The π–π dispersion coefficient between phosphinine and divinylborane

Phosphinine, C₅H₅P, is the planar ring P–CH–CH–CH–CH–CH, numbered 1 to 6 in that order. The ring atoms lie on a circle in the yz plane, with z pointing from its centre to P1 and numbers increasing from +z towards +y, and outside bonds are radial. Its bonds, and their symmetric copies, are P1–C2 = 1.74, C2–C3 = 1.40, C3–C4 = 1.40 and C–H = 1.09 Å. It is described by 6 π electrons (44 more are frozen) in 6 orbitals: π₁² π₂² π₃² of Hartree–Fock (RHF) in cc-pVDZ, and the 3 virtual π combinations closest to the STO-3G space.

Divinylborane, C₄H₇B, is the planar all-trans zigzag CH₂–CH–BH–CH–CH₂, numbered 1 to 5 in that order. Its chain bonds lie in the yz plane at ±30° to +y, with the even atoms towards +z, and all its angles are 120°. Its bonds, and their symmetric copies, are C1–C2 = 1.35, C2–B3 = 1.55, C–H = 1.09 and B–H = 1.19 Å. It is described by 4 π electrons (32 more are frozen) in 5 orbitals: π₁² π₂² of Hartree–Fock (RHF) in cc-pVDZ, and the 3 virtual π combinations closest to the STO-3G space.

Each is in the lowest totally symmetric singlet state of its Coulomb Hamiltonian, whose rounded integrals define a finite-basis problem. Let s and ω be the squared transition dipoles along an axis i and the excitation energies of phosphinine, s′ and ω′ those of divinylborane along j, and X_ij = Σss′/(ω + ω′). Bound the dispersion energy −C₆/R⁶ in atomic units from moments of the two spectra. Bounds are rounded outwards. Widths are taken from the printed bounds; other table entries, intermediate steps and diagnostics use unrounded values.

As exceptions, the intervals for C₆, the geometric mean and Tang's rule come from other printed intervals. So does any percentage after “at least”, which is rounded down.

In each energy, 1/(ω + ω′) has derivatives of alternating sign. So Gauss's rule from k Lanczos steps (a₁ is the mean ω, b₁ its spread) bounds X from below, and Radau's, with one more line at the gap Δ, from above. The ground states and gaps come from untimed diagonalizations, and are then verified. Each row gives a spectrum's main excitation, its moments, and both rules as strengths at energies (π orbitals give no dipole along x):
spectrum | largest part | Δ | Σs | a₁ | b₁ | Radau, k = 1 | a₂ | Gauss, k = 2
phosphinine, z | 52% π₃ → π₄ | 0.324 | 5.166 | 0.3999 | 0.0786 | 2.673 at 0.3240, 2.493 at 0.4814 | 0.7174 | 4.897 at 0.3815, 0.268 at 0.7358
phosphinine, y | 48% π₃ → π₅ | 0.223 | 4.780 | 0.4102 | 0.0592 | 0.435 at 0.2230, 4.345 at 0.4290 | 0.8748 | 4.705 at 0.4028, 0.074 at 0.8822
divinylborane, y | 80% π₂ → π₃ | 0.333 | 4.958 | 0.3656 | 0.0792 | 4.241 at 0.3330, 0.717 at 0.5583 | 0.5889 | 4.500 at 0.3403, 0.457 at 0.6141
divinylborane, z | 53% π₁ → π₅ | 0.347 | 1.205 | 0.5406 | 0.0815 | 0.181 at 0.3470, 1.023 at 0.5749 | 0.6890 | 1.008 at 0.5046, 0.197 at 0.7251

The gaps alone give X_zy ≤ 5.166×4.958/(0.324 + 0.333) ≈ 39.0, and the means give X_zy ≥ 5.166×4.958/(0.3999 + 0.3656) ≈ 33.4. The two-line Radau spectra give X_zy ≤ 2.673×4.241/0.6570 + 2.673×0.717/0.8823 + 2.493×4.241/0.8144 + 2.493×0.717/1.0397 ≈ 34.2, and the Gauss ones X_zy ≥ 4.897×4.500/0.7218 + 4.897×0.457/0.9956 + 0.268×4.500/1.0761 + 0.268×0.457/1.3499 ≈ 33.9. Averaged over orientations, C₆ = ⅔(X_zy + X_zz + X_yy + X_yz).
k | Lanczos ms | X_zy | X_zz | X_yy | X_yz | C₆ | width/middle
1 | 0.3 | [33.45, 34.13] | [6.61, 6.73] | [30.54, 31.06] | [6.054, 6.140] | [51.10, 52.04] | 1.8%
2 | 0.5 | [33.995, 34.025] | [6.6944, 6.6982] | [30.909, 30.922] | [6.1097, 6.1118] | [51.805, 51.838] | 0.064%
3 | 0.7 | [34.0182, 34.0207] | [6.69707, 6.69734] | [30.9170, 30.9179] | [6.11089, 6.11102] | [51.8287, 51.8314] | 0.0052%

From k = 2, taking only phosphinine to k = 3 closes 58% of the unrounded width, and taking only divinylborane there closes 35%.

At a fixed orientation, the pair of axes along the separation (listed first) counts four times and each transverse pair once. For example:
axes of phosphinine | parallel axes of divinylborane | C₆ | k = 3
x, y, z | x, y, z | X_yy + X_zz | [37.6140, 37.6153]
x, y, z | x, z, y | X_yz + X_zy | [40.1290, 40.1318]
x, y, z | z, x, y | X_zy | [34.0182, 34.0207]
x, y, z | y, x, z | X_zz | [6.69707, 6.69734]
z, x, y | x, y, z | X_yz | [6.11089, 6.11102]
z, x, y | x, z, y | X_yy | [30.9170, 30.9179]
z, x, y | z, x, y | X_yy + 4X_zz | [57.7052, 57.7073]

With up to 14 steps, the like pairs' coefficients are C in [82.338, 82.339] (phosphinine) and C′ in [32.648, 32.649] (divinylborane). Their geometric mean, [51.847, 51.849], is an upper bound by Cauchy–Schwarz, and is at least 0.030% too high. With the mean polarizabilities α in [16.682, 16.683] and α′ in [10.842, 10.843], Tang's rule 2CC′/(Cα′/α + C′α/α′) gives [51.821, 51.823], at least 0.010% too low.